Ising model on the hexagonal lattice of chains, with J₁, J₂, J₃ and J₆

The infinite hexagonal lattice of chains consists of the integer points (x, y, z), with metric R² = 3x² + 3xy + 3y² + 2z². Each site has a spin σ = ±1, and H = Σ J σᵢσⱼ, counting each pair once, with couplings labelled by symmetry class.

class | R² | example | pairs per site
1 | 2 | (0,0,0) to (0,0,1) | 1
2 | 3 | (0,0,0) to (1,0,0) | 3
3 | 5 | (0,0,0) to (1,0,1) | 6
6 | 11 | (0,0,0) to (1,0,2), Δz = ±2 | 6

Bound the ground-state energy per site, E₀, for (J₁, J₂, J₃, J₆) = (12, 10, 3, −2), (−12, 3, 2, −3), (2, 2, 1, 2), (−5, 3, −5, 5) and (3, 1, 1, 1).

With spatial averages C = ⟨σᵢσⱼ⟩, the energy per site is E = J₁C₁ + 3J₂C₂ + 6J₃C₃ + 6J₆C₆. An inequality that holds in every state of a small cluster can be averaged over all the cluster's symmetry images. That makes it a linear constraint on these moments in any configuration, periodic or not. Below, a, b, c, … are the values on a cluster's sites, in order, and brackets give the classes of their pairs. Each step adds a constraint that the last optimum violates, and minimizes E again. The steps were picked from a wider search, with the final certificate known.

For (12, 10, 3, −2), E = 12C₁ + 30C₂ + 18C₃ − 12C₆. Term by term, E ≥ −72 at the moments (C₁, C₂, C₃, C₆) = (−1, −1, −1, 1).
On the right triangle a (0,0,0), b (1,0,0), c (0,0,1) [ac in class 1; ab in 2; bc in 3], ⟨(a+b+c)²⟩ = 3 + 2C₁ + 2C₂ + 2C₃ ≥ 1, as the sum is odd, so L₁ = 1 + C₁ + C₂ + C₃ ≥ 0. It was −2 at the last optimum; now linear programming gives E ≥ −48 at (1, −1, −1, 1).
On the triangle a (0,0,0), b (0,1,0), c (1,0,2) [ab in 2; ac, bc in 6], (a+b−c)² ≥ 1 gives L₂ = 1 + C₂ − 2C₆ ≥ 0. It was −2; now E ≥ −36 at (1, −1, −1, 0).
On (0,0,0), (1,0,0), (0,1,0) [all pairs in class 2], (a+b+c)² ≥ 1 gives L₃ = 1 + 3C₂ ≥ 0. It was −2; now E ≥ −28 at (1/3, −1/3, −1, 1/3).
On (0,0,0), (0,1,0), (1,0,1) [ab in 2; ac, bc in 3], (a+b+c)² ≥ 1 gives L₄ = 1 + C₂ + 2C₃ ≥ 0. It was −4/3; now E ≥ −24 at (−1/3, −1/3, −1/3, 1/3).
On a (0,0,0), b (1,0,0), c (0,1,0), d (0,0,1), e (1,0,1) [ad, be in 1; ab, ac, bc, de in 2; ae, bd, cd, ce in 3], ⟨(a+b+c+d+e)²⟩ = 5 + 4C₁ + 8C₂ + 8C₃ ≥ 1, so L₅ = 1 + C₁ + 2C₂ + 2C₃ ≥ 0. It was −2/3; now E ≥ −20 at (−1, −1/3, 1/3, 1/3).
On a (0,0,0), b (1,0,0), c (0,0,1), d (1,0,1), e (0,1,2) [ac, bd in 1; ab, cd in 2; ad, bc, ce, de in 3; ae, be in 6], ⟨(a+b+c+d−e)²⟩ = 5 + 4C₁ + 4C₂ − 4C₆ ≥ 1, so L₆ = 1 + C₁ + C₂ − C₆ ≥ 0. It was −2/3; now E ≥ −18 at (−1/3, −1/3, 0, 1/3).
The certificate is E + 18 = (9/2)L₂ + (3/2)L₃ + 9L₅ + 3L₆, in which no term is negative. From above, a search of periodic cells suggests σ = −1 only where 2x − 2y − z ≡ 0, 1, 3 mod 6 (6-site cell). Per cell 4 of 6, 12 of 18, 18 of 36 and 12 of 36 pairs are antiparallel, which matches the optimum, so E₀ = −18.
Relative to the ordering energy (a uniformly random configuration’s energy minus this one’s), 18, the gap went 300%, 167%, 100%, 56%, 33%, 11%, 0, and dropping one constraint reopens it to 33% (L₂), 17% (L₃), 33% (L₅) or 11% (L₆). For general couplings the multipliers are (3J₃ − J₁ − 6J₆)/2 on L₂, (6J₂ + 6J₆ − J₁ − 9J₃)/6 on L₃, 3J₃ on L₅ and J₁ − 3J₃ on L₆. Varying J₃ alone, the proof holds for 0 ≤ J₃ ≤ 4. Below 0 the structure is beaten by σ = −1 only where y + z ≡ 0 mod 2 (2-site cell), with moments (−1, −1/3, 1/3, −1/3). Above 4 it is beaten by σ = −1 only where z ≡ 0 mod 2 (2-site cell), with moments (−1, 1, −1, 1).

For (−12, 3, 2, −3), E = −12C₁ + 9C₂ + 12C₃ − 18C₆. With L₁ to L₆, E ≥ −33 at (1, 1, −1, 1).
On (0,0,0), (0,0,1), (1,0,2) [ab in 1; bc in 3; ac in 6], (b+c−a)² ≥ 1 gives L₇ = 1 − C₁ + C₃ − C₆ ≥ 0. It was −2; now E ≥ −17 at (1, −1/3, 1/3, 1/3).
The certificate is E + 17 = 3L₂ + 2L₃ + 12L₇. Take σ = −1 only where 2x − 2y − z ≡ 0, 1, 2 mod 6 (6-site cell). Per cell 2 of 6, 12 of 18, 24 of 36 and 12 of 36 pairs are antiparallel, and the moments are (1/3, −1/3, −1/3, 1/3), so E₀ = −17.
Relative to the ordering energy, 17, the gap went 94%, 0, and dropping one constraint reopens it to 24% (L₂), 24% (L₃) or 94% (L₇). The simpler choice of σ = −1 only where y ≡ 0 mod 2 (2-site cell) has moments (1, −1/3, −1/3, −1/3), so the certificate's nonzero term is L₂ = 4/3, and it lies 3·(4/3) = 4 above the lower bound.

For (2, 2, 1, 2), E = 2C₁ + 6C₂ + 6C₃ + 12C₆. With L₁ to L₇, E ≥ −46/3 at (1/3, −1/3, −1/3, −1).
On the sites of L₂, (a+b+c)² ≥ 1 gives L₈ = 1 + C₂ + 2C₆ ≥ 0. It was −4/3; now E ≥ −14 at (−1, 1, −1, −1).
On (0,0,0), (0,1,1), (1,0,2) [ab, bc in 3; ac in 6], (a+b+c)² ≥ 1 gives L₉ = 1 + 2C₃ + C₆ ≥ 0. It was −2; now E ≥ −46/5 at (−1, 1/5, −1/5, −3/5).
On the sites of L₇, (a+b+c)² ≥ 1 gives L₁₀ = 1 + C₁ + C₃ + C₆ ≥ 0. It was −4/5; now E ≥ −90/11 at (−3/11, −1/11, −3/11, −5/11).
On the sites of L₆, ⟨(a+b+c+d+e)²⟩ = 5 + 4C₁ + 4C₂ + 8C₃ + 4C₆ ≥ 1, so L₁₁ = 1 + C₁ + C₂ + 2C₃ + C₆ ≥ 0. It was −4/11; now E ≥ −38/5 at (−1/5, 1/5, −1/5, −3/5).
On a (0,0,−1), b (0,1,−1), c (0,0,0), d (1,0,0), e (0,1,0), f (0,0,1), g (1,0,1), k (0,0,2), add these lines, whose means follow the arrows:
  ac + be + dg + fk → 4C₁
  2ab + de + fg → 4C₂
  ad + ae + bc + bd + cg + df + ef + eg → 8C₃
  2(ag + bg) + bf + dk + ek → 7C₆
  af − ck → 0, in a further class 4, with R² = 8
Over 2⁸ states the least sum is −5, so L₁₂ = 5 + 4C₁ + 4C₂ + 8C₃ + 7C₆ ≥ 0. It was −4/5; now E ≥ −22/3 at (1/3, −1/3, −1/3, −1/3).
The certificate is E + 22/3 = (2/15)L₅ + (58/15)L₈ + L₉ + (7/15)L₁₂. Take σ = −1 only where 2x − 2y + 3z ≡ 0, 1, 3 mod 6 (6-site cell). Per cell 2 of 6, 12 of 18, 24 of 36 and 24 of 36 pairs are antiparallel, which matches the optimum, so E₀ = −22/3.
Relative to the ordering energy, 22/3, the gap went 109%, 91%, 25%, 12%, 3.6%, 0, and dropping one constraint reopens it to 68% (L₈), 16% (L₉) or 3.6% (L₁₂). Dropping just L₅ costs nothing. As C₆ = −1/3 − (4/15)L₅ + (4/15)L₈ + (1/15)L₁₂, any configuration within ε of E₀ has −1/3 − 2ε ≤ C₆ ≤ −1/3 + (1/7)ε.

For (−5, 3, −5, 5), E = −5C₁ + 9C₂ − 30C₃ + 30C₆. With L₁ to L₁₂, E ≥ −56 at (1, 1, 1, −1).
On the sites of L₉, (a−b+c)² ≥ 1 gives L₁₃ = 1 − 2C₃ + C₆ ≥ 0. It was −2; now E ≥ −28 at (1, −1/3, 1/3, −1/3).
On the sites of L₇, (a−b+c)² ≥ 1 gives L₁₄ = 1 − C₁ − C₃ + C₆ ≥ 0. It was −2/3; now E ≥ −74/3 at (1/3, −1/3, 1/3, −1/3).
On the sites of L₆, ⟨(a+b−c−d+e)²⟩ = 5 − 4C₁ + 4C₂ − 8C₃ + 4C₆ ≥ 1, so L₁₅ = 1 − C₁ + C₂ − 2C₃ + C₆ ≥ 0. It was −2/3; now E ≥ −116/5 at (1/5, 1/5, 1/5, −3/5).
On a (0,0,−1), b (1,0,−1), c (0,1,−1), d (0,0,0), e (1,0,0), f (0,1,0), g (0,0,1), k (1,0,1), l (0,1,1), m (0,0,2), o (1,0,2), p (0,1,2), r (0,0,3), s (1,0,3), t (0,1,3), add:
  −2(ad + be + cf + mr + os + pt) − 4(dg + ek + fl + gm + ko + lp) → −36C₁
  6(ab + ac + bc + gk + gl + kl + rs + rt + st) + de + df + ef + mo + mp + op → 60C₂
  −4(dk + dl + eg + el + fg + fk + go + gp + km + kp + lm + lo) − 5(ae + af + bd + bf + cd + ce + ms + mt + or + ot + pr + ps) → −108C₃
  12(ak + al + bg + bl + cg + ck + gs + gt + kr + kt + lr + ls) + 2(do + dp + em + ep + fm + fo) → 156C₆
Over 2¹⁵ states the least sum is −96, so L₁₆ = 8 − 3C₁ + 5C₂ − 9C₃ + 13C₆ ≥ 0. It was −6/5; now E ≥ −64/3 at (−1/3, −1/3, 1/3, −1/3).
The certificate is E + 64/3 = (8/9)L₈ + (23/3)L₁₃ + (1/3)L₁₅ + (14/9)L₁₆. Take σ = −1 only where 2x − 2y + 3z ≡ 0, 1 mod 6 (6-site cell). Per cell 4 of 6, 12 of 18, 12 of 36 and 24 of 36 pairs are antiparallel, which matches the optimum, so E₀ = −64/3.
Relative to the ordering energy, 64/3, the gap went 163%, 31%, 16%, 8.8%, 0, and dropping one constraint reopens it to 0.47% (L₈), 51% (L₁₃) or 8.8% (L₁₆). Dropping just L₁₅ costs nothing. The simpler choice of σ = −1 only where z ≡ 0, 1 mod 4 (4-site cell) has moments (0, 1, 0, −1), so the certificate's nonzero term is L₁₅ = 1, and it lies (1/3)·1 = 1/3 above the lower bound.

For (3, 1, 1, 1), E = 3C₁ + 3C₂ + 6C₃ + 6C₆. With L₁ to L₁₆, E ≥ −30/7 at (−1/7, 3/7, −1/7, −5/7).
On the sites of L₁₆, add:
  4(ad + be + cf + mr + os + pt) + 2(dg + ek + fl + gm + ko + lp) → 36C₁
  2(ab + ac + bc + de + df + ef + gk + gl + kl + mo + mp + op + rs + rt + st) → 30C₂
  4(dk + dl + eg + el + fg + fk + go + gp + km + kp + lm + lo) + 2(ae + af + bd + bf + cd + ce + ms + mt + or + ot + pr + ps) → 72C₃
  4(ak + al + bg + bl + cg + ck + gs + gt + kr + kt + lr + ls) + do + dp + em + ep + fm + fo → 54C₆
Over 2¹⁵ states the least sum is −40, so L₁₇ = 20 + 18C₁ + 15C₂ + 36C₃ + 27C₆ ≥ 0. It was −4/7; now E ≥ −21/5 at (−2/15, 7/15, −2/15, −11/15).
On the sites of L₁₆, add:
  2(ad + be + cf + dg + ek + fl + gm + ko + lp + mr + os + pt) → 24C₁
  3(ab + ac + bc + rs + rt + st) + 2(gk + gl + kl) + de + df + ef + mo + mp + op → 30C₂
  2(ae + af + bd + bf + cd + ce + dk + dl + eg + el + fg + fk + go + gp + km + kp + lm + lo + ms + mt + or + ot + pr + ps) → 48C₃
  5(ak + al + bg + bl + cg + ck + gs + gt + kr + kt + lr + ls) + do + dp + em + ep + fm + fo → 66C₆
Over 2¹⁵ states the least sum is −40, so L₁₈ = 20 + 12C₁ + 15C₂ + 24C₃ + 33C₆ ≥ 0. It was −2; now E ≥ −4 at (−1, −1/3, 1/3, −1/3).
The certificate is E + 4 = (1/10)L₁₇ + (1/10)L₁₈. Take σ = −1 only where y + z ≡ 0 mod 2 (2-site cell). Per cell 2 of 2, 4 of 6, 4 of 12 and 8 of 12 pairs are antiparallel, which matches the optimum, so E₀ = −4.
Relative to the ordering energy, 4, the gap went 7.1%, 5.0%, 0, and dropping one constraint reopens it to 3.3% (L₁₇) or 5.0% (L₁₈). For general couplings the multipliers are 3J₁ + 9J₂ − 12J₃ − 6J₆ on L₈, 2J₁ − 6J₃ on L₁₀, (7J₁ + 24J₂ − 18J₃ − 24J₆)/30 on L₁₇ and (42J₃ + 36J₆ − 13J₁ − 36J₂)/30 on L₁₈. Varying J₃ alone, the proof holds for 13/14 ≤ J₃ ≤ 1. Above 1 the structure is beaten by σ = −1 only where 2x − 2y + 3z ≡ 0, 1, 3 mod 6 (6-site cell), with moments (1/3, −1/3, −1/3, −1/3).

The searches whose results were kept took 1 s.